Choosing moments to bound the energy of 2,2′-bithiophene in the Hubbard model

The molecule is C₈H₆S₂, with the SMILES c1csc(-c2cccs2)c1. Its 10 heavy atoms, numbered in that order, have one π orbital each, and the 11 bonds are 1–2–…–9, 1–10, 4–10 and 5–9. The Hamiltonian is H = −t Σ hᵢⱼ + Σ εᵢnᵢ + U Σ nᵢ↑nᵢ↓, where hᵢⱼ = Σσ (c†ᵢσ cⱼσ + h.c.) hops along a bond. Here t = 1 and U = 3, so energies are in units of t. The site energy εᵢ is −2.5 on sulfurs 3 and 9, and 0 elsewhere.

E₀ is the lowest energy of this finite lattice model with 12 π electrons. Which of 10 families of constraints raise a lower bound on it most cheaply?

Bounds are rounded outwards (lower ones down, upper ones up), and in the table of candidates, shares between 1.5% and 2% are rounded down. Unless stated otherwise, gaps and percentages come from the printed numbers.

The Hückel levels are −3.356, −3.144, −1.431, −1.304, −1, −0.329, 0.741, 1.334, 1.546 and 1.943, so 12 free electrons close a shell below a gap of 1.070, at a total of −21.13. With the interaction, the best determinant found, which breaks spin symmetry with |n↑ − n↓| up to 0.53, gives E₀ ≤ −9.9244, and a Lanczos vector of spin 0 over 44,100 determinants gives E₀ ≤ −10.9969. Their difference, 1.0725, serves as the correlation energy.

A ground state makes the matrix ⟨A†B⟩ positive semidefinite for A, B in any list of operators, and has ⟨A†(Σnᵢ − 12)⟩ = 0, so the least ⟨H⟩ under these conditions is a lower bound. The first list has 1, cᵢσ, nᵢ, nᵢ↑nᵢ↓, cᵢ↑cᵢ↓, the spins Sᵢ and their adjoints. Averaging over spin rotations and the symmetry (1↔7, 2↔8, 3↔9, 4↔5, 6↔10) leaves 180 unknown moments, and the bound is −15.1285. No state has the optimal moments found. They make atom 2 empty, single and double with probabilities p₀ = 0.000, p₁ = 1.000 and p₂ = 0.000, for which Cauchy–Schwarz limits √(⟨h₁₂⟩² + ⟨h₂₃⟩²) to √(8p₁)(√p₀ + √p₂) = 0.00, yet they have √(1.564² + 0.789²) = 1.75.

At atom 4 the equations of motion are
  [c₄↑, H] = −c₃↑ − c₅↑ − c₁₀↑ + 3n₄↓c₄↑,
  [n₄↓c₄↑, H] = 3n₄↓c₄↑ − (n₄↓c₃↑ − S⁻₄c₃↓ + c†₃↓c₄↑c₄↓) − (n₄↓c₅↑ − S⁻₄c₅↓ + c†₅↓c₄↑c₄↓) − (n₄↓c₁₀↑ − S⁻₄c₁₀↓ + c†₁₀↓c₄↑c₄↓).
They suggest some of these 10 candidates, each taken together with adjoints, spin-rotated images and i ↔ j:
- Hubbard operators: nᵢ↓cᵢ↑ on the 10 atoms
- bond hops: c†ᵢσ cⱼσ′ on the 11 bonds
- bond pairs: cᵢσ cⱼσ′ on the 11 bonds
- spin-dressed electrons: Sᶻᵢcⱼ↑ + S⁻ᵢcⱼ↓ on the 11 bonds
- charge-dressed electrons: nᵢcⱼ↑ on the 11 bonds
- assisted hops: Σσ (nᵢ,−σ − ½)c†ᵢσ cⱼσ on the 11 bonds
- distant spin dressings: Sᶻᵢcₖ↑ + S⁻ᵢcₖ↓ on the 14 pairs i, k two bonds apart
- distant pairs: cᵢσ cₖσ′ on the 14 pairs i, k two bonds apart
- two-site density matrices: ρ ⪰ 0 on the 11 bonds
- stationarity conditions: ⟨[H, A†B]⟩ = 0, true of any eigenstate, for A and B of the form cᵢ↑ or nᵢ↓cᵢ↑

Each round tries every candidate left. The table gives the share of the remaining gap that it closes, and in brackets the moments that it adds. Of those that close at least 2% and a third of the round's largest share, the best per added moment is kept. A row ends when its family is kept. We stop after six rounds. Figures for sets whose bounds aren't printed use unrounded values.

candidate | round 1 | round 2 | round 3 | round 4 | round 5 | round 6
Hubbard operators | 88% (70) | 81% (53)
bond hops | 81% (256) | 71% (245) | 9% (245) | 11% (224) | 3% (192) | 4% (171)
bond pairs | 39% (115) | 27% (104) | 1% (104) | 0.2% (97) | <0.1% (97) | 0% (90)
spin-dressed electrons | 0% (213) | 44% (196) | 59% (284)
charge-dressed electrons | 50% (213) | 27% (196) | 26% (284) | 23% (455) | 18% (634)
assisted hops | 43% (444) | 27% (427) | 4% (420) | 0% (420) | 0.3% (420) | 0.4% (371)
distant spin dressings | 0% (308) | 21% (308) | 26% (393) | 49% (597)
distant pairs | 3% (168) | 16% (168) | 0% (154) | 7% (154) | 0% (140) | 0% (140)
two-site density matrices | 36% (17)
stationarity conditions | 0% (85) | 4% (80) | 3% (61) | 1% (61) | 1.6% (61) | 1.6% (61)

round | added | moments | largest block | seconds for the kept set | E₀ ≥ | gap/correlation energy
1 | two-site density matrices | 197 | 10 | 0.2 | −13.6306 | 246%
2 | Hubbard operators | 250 | 10 | 0.3 | −11.4957 | 47%
3 | spin-dressed electrons | 534 | 21 | 0.6 | −11.2010 | 19%
4 | distant spin dressings | 1131 | 35 | 3.1 | −11.1015 | 9.8%
5 | charge-dressed electrons | 1765 | 46 | 11 | −11.0823 | 8.0%
6 | bond hops | 1936 | 46 | 12 | −11.0788 | 7.6%

The spin-dressed electrons work together with the two-site density matrices: they raise the bound by under 0.001 in round 1, but by 1.156 in round 2. Once the Hubbard operators are in, the gain from bond hops falls from 1.864 to 0.045. Leaving one family out of the final set multiplies its gap by 1.01 (two-site density matrices), 3.9 (Hubbard operators), 2.9 (spin-dressed electrons), 1.70 (distant spin dressings), 1.24 (charge-dressed electrons) and 1.04 (bond hops).

Here are some uncertified moments of the optima found, beside the symmetry-averaged trial state's. Some spin correlations are left out.

moment | round 1 | round 2 | round 6 | trial state
⟨n₁⟩ | 1.029 | 1.086 | 1.086 | 1.088
⟨n₂⟩ | 1.082 | 1.058 | 1.061 | 1.059
⟨n₃⟩ | 1.750 | 1.708 | 1.701 | 1.700
⟨n₄⟩ | 1.076 | 1.062 | 1.063 | 1.061
⟨n₆⟩ | 1.065 | 1.086 | 1.090 | 1.092
⟨n₁↑n₁↓⟩ | 0.109 | 0.187 | 0.194 | 0.199
⟨n₂↑n₂↓⟩ | 0.132 | 0.143 | 0.173 | 0.178
⟨n₃↑n₃↓⟩ | 0.750 | 0.714 | 0.711 | 0.712
⟨n₄↑n₄↓⟩ | 0.110 | 0.164 | 0.194 | 0.196
⟨n₆↑n₆↓⟩ | 0.122 | 0.176 | 0.194 | 0.202
⟨h₁₂⟩ | 1.363 | 1.272 | 1.326 | 1.353
⟨h₁,₁₀⟩ | 1.393 | 1.148 | 1.062 | 1.046
⟨h₂₃⟩ | 0.851 | 0.847 | 0.850 | 0.854
⟨h₃₄⟩ | 0.782 | 0.793 | 0.818 | 0.822
⟨h₄₅⟩ | 1.071 | 0.856 | 0.770 | 0.710
⟨S₁·S₂⟩ | – | – | −0.347 | −0.354
⟨S₁·S₁₀⟩ | – | – | −0.218 | −0.205
⟨S₂·S₃⟩ | – | – | −0.086 | −0.089
⟨S₃·S₄⟩ | – | – | −0.076 | −0.079

The mean occupations per one-electron orbital, each rounded on its own, are:

level | round 1 | round 2 | round 6 | trial state
−3.356 | 1.998 | 1.990 | 1.972 | 1.971
−3.144 | 1.999 | 1.992 | 1.978 | 1.976
−1.431 | 1.997 | 1.946 | 1.921 | 1.922
−1.304 | 1.997 | 1.891 | 1.907 | 1.910
−1.000 | 1.965 | 1.871 | 1.890 | 1.887
−0.329 | 1.968 | 1.618 | 1.798 | 1.839
0.741 | 0.023 | 0.342 | 0.190 | 0.167
1.334 | 0.031 | 0.149 | 0.128 | 0.125
1.546 | 0.016 | 0.118 | 0.120 | 0.112
1.943 | 0.005 | 0.082 | 0.095 | 0.091

With the multipliers checked in interval arithmetic, the families kept give −11.0788 ≤ E₀ ≤ −10.9969.